⁶⁴Zn in Elliott's model with pairing: Casimir bounds

⁶⁴Zn is modelled as ten protons and 14 neutrons in the pf shell, a finite basis of ten oscillator orbitals, outside ⁴⁰Ca. In MeV,
H = −0.01 Q·Q − 0.2 P,
where Q = Σ √(16π/5) r²Y₂ is Elliott's quadrupole operator within the shell (oscillator length 1), and P is isovector pairing, which has the eigenvalue 10 on one fully coherent L = S = 0 pair. Bound the ground-state energy E.

After allowing for any numerical error, bounds are rounded outwards (lower ones down, upper ones up). Gaps come from the printed numbers.

E is at least the sum of the terms' separate minima, which group theory bounds. Q·Q = 4C − 3L(L + 1) ≤ 4C, with the SU(3) Casimir C = λ² + μ² + λμ + 3λ + 3μ. The orbital symmetry is a Young diagram of 24 boxes, with at most four columns (for the four spin–isospin states), the first two holding at least 14. Its greatest C comes from giving its rows to orbitals (n_z, n_x, n_y) in an extreme order, with λ = Σ(n_z − n_x) and μ = Σ(n_x − n_y). For [4 4 4 4 4 2 2],
4·(3,0,0) + 4·(2,1,0) + 4·(1,2,0) + 4·(2,0,1) + 4·(0,3,0) + 2·(1,1,1) + 2·(0,2,1) = (34, 30, 8), so (λ, μ) = (4, 22) and C = 666.
Another order gives 4·(3,0,0) + 4·(2,1,0) + 4·(2,0,1) + 4·(1,2,0) + 4·(1,1,1) + 2·(1,0,2) + 2·(0,3,0) = (38, 22, 12), so (λ, μ) = (16, 10) and C = 594.
The best eight of the 46 diagrams are:
diagram | quanta | (λ, μ) | C | −0.04 C
[4 4 4 4 4 2 2] | (34, 30, 8) | (4, 22) | 666 | −26.64
[4 4 4 4 3 3 2] | 4·(3,0,0) + 4·(2,1,0) + 4·(1,2,0) + 4·(0,3,0) + 3·(2,0,1) + 3·(1,1,1) + 2·(0,2,1) = (33, 31, 8) | (2, 23) | 654 | −26.16
[4 4 4 4 4 2 1 1] | 4·(3,0,0) + 4·(2,1,0) + 4·(1,2,0) + 4·(2,0,1) + 4·(0,3,0) + 2·(1,1,1) + (0,2,1) + (1,0,2) = (35, 28, 9) | (7, 19) | 621 | −24.84
[4 4 4 4 3 3 1 1] | 4·(3,0,0) + 4·(2,1,0) + 4·(1,2,0) + 4·(0,3,0) + 3·(2,0,1) + 3·(1,1,1) + (0,2,1) + (1,0,2) = (34, 29, 9) | (5, 20) | 600 | −24
[4 4 4 4 3 2 2 1] | 4·(3,0,0) + 4·(2,1,0) + 4·(1,2,0) + 4·(0,3,0) + 3·(2,0,1) + 2·(1,1,1) + 2·(0,2,1) + (1,0,2) = (33, 30, 9) | (3, 21) | 585 | −23.4
[4 4 4 3 3 3 3] | 4·(3,0,0) + 4·(2,1,0) + 4·(1,2,0) + 3·(2,0,1) + 3·(0,3,0) + 3·(1,1,1) + 3·(0,2,1) = (33, 30, 9) | (3, 21) | 585 | −23.4
[4 4 4 4 4 1 1 1 1] | 4·(3,0,0) + 4·(2,1,0) + 4·(1,2,0) + 4·(2,0,1) + 4·(0,3,0) + (1,1,1) + (0,2,1) + (1,0,2) + (0,1,2) = (34, 28, 10) | (6, 18) | 540 | −21.6
[4 4 4 3 3 3 2 1] | 4·(3,0,0) + 4·(2,1,0) + 4·(1,2,0) + 3·(2,0,1) + 3·(0,3,0) + 3·(1,1,1) + 2·(0,2,1) + (1,0,2) = (34, 28, 10) | (6, 18) | 540 | −21.6

The SO(5) quasi-spin Casimir gives P = (24 − v)(22 − v)/8 + [t(t + 1) − T(T + 1)]/2, when v nucleons of isospin t are unpaired. For T ≥ 2, its greatest values are 63 at (v, t, T) = (0, 0, 2), 56 at (0, 0, 4), 53 at (2, 1, 2), 50 at (2, 1, 3) and 49 at (2, 0, 3). Together, E ≥ −26.64 − 0.2·63 = −39.24 MeV.

The density-matrix conditions DQG (⟨O†O⟩ ≥ 0 for O quadratic in the nucleon operators) and T1, T2 (⟨O†O + OO†⟩ ≥ 0 for cubic O), averaged over isospin with ⟨T²⟩ ≥ 6, treat the terms together. The caps Q·Q ≤ 2664 and P ≤ 63 can be added to them. Gaps to the best upper bound are shares of the quadrupole energy's cap, 26.64 MeV, and the relaxations' means are uncertified.
method | bound | gap | ⟨Q·Q⟩ | ⟨P⟩ | time
separate minima | ≥ −39.24 | 40% | – | – | –
DQG | ≥ −55.46 | 101% | 4329.80 | 60.77 | 0.2 s
DQG, caps | ≥ −39.24 | 40% | 2664.00 | 63.00 | 0.2 s
DQG, T1, T2 | ≥ −35.26 | 25% | 2765.25 | 38.02 | 30 s
DQG, T1, T2, caps | ≥ −35.07 | 25% | 2664.00 | 42.15 | 33 s
Hartree–Fock | ≤ −28.52 | – | 2513.05 | 17.00 | 0.3 s

The DQG optimum exceeds Q·Q's cap by 1665.8. Adding one cap alone raises its bound to −39.25 for Q·Q, and the other changes nothing to these digits. With T1 and T2, the optimum exceeds Q·Q's cap by 101.25. Bounding only the mean of T² admits states of lower isospin, for which these caps needn't hold. In the best trial state, the terms fall short of their caps by 0.01·(2664 − 2513.05) ≈ 1.51 MeV (Q·Q) and 0.2·(63 − 17.00) ≈ 9.20 MeV (P). In all, −35.07 ≤ E ≤ −28.52 MeV, with the lower bound from the row for DQG, T1, T2 and caps, whose own certificate isn't printed. Since no other term can pass its cap, the ground state has ⟨Q·Q⟩ ≥ (28.52 − 0.2·63)/0.01 ≥ 1592.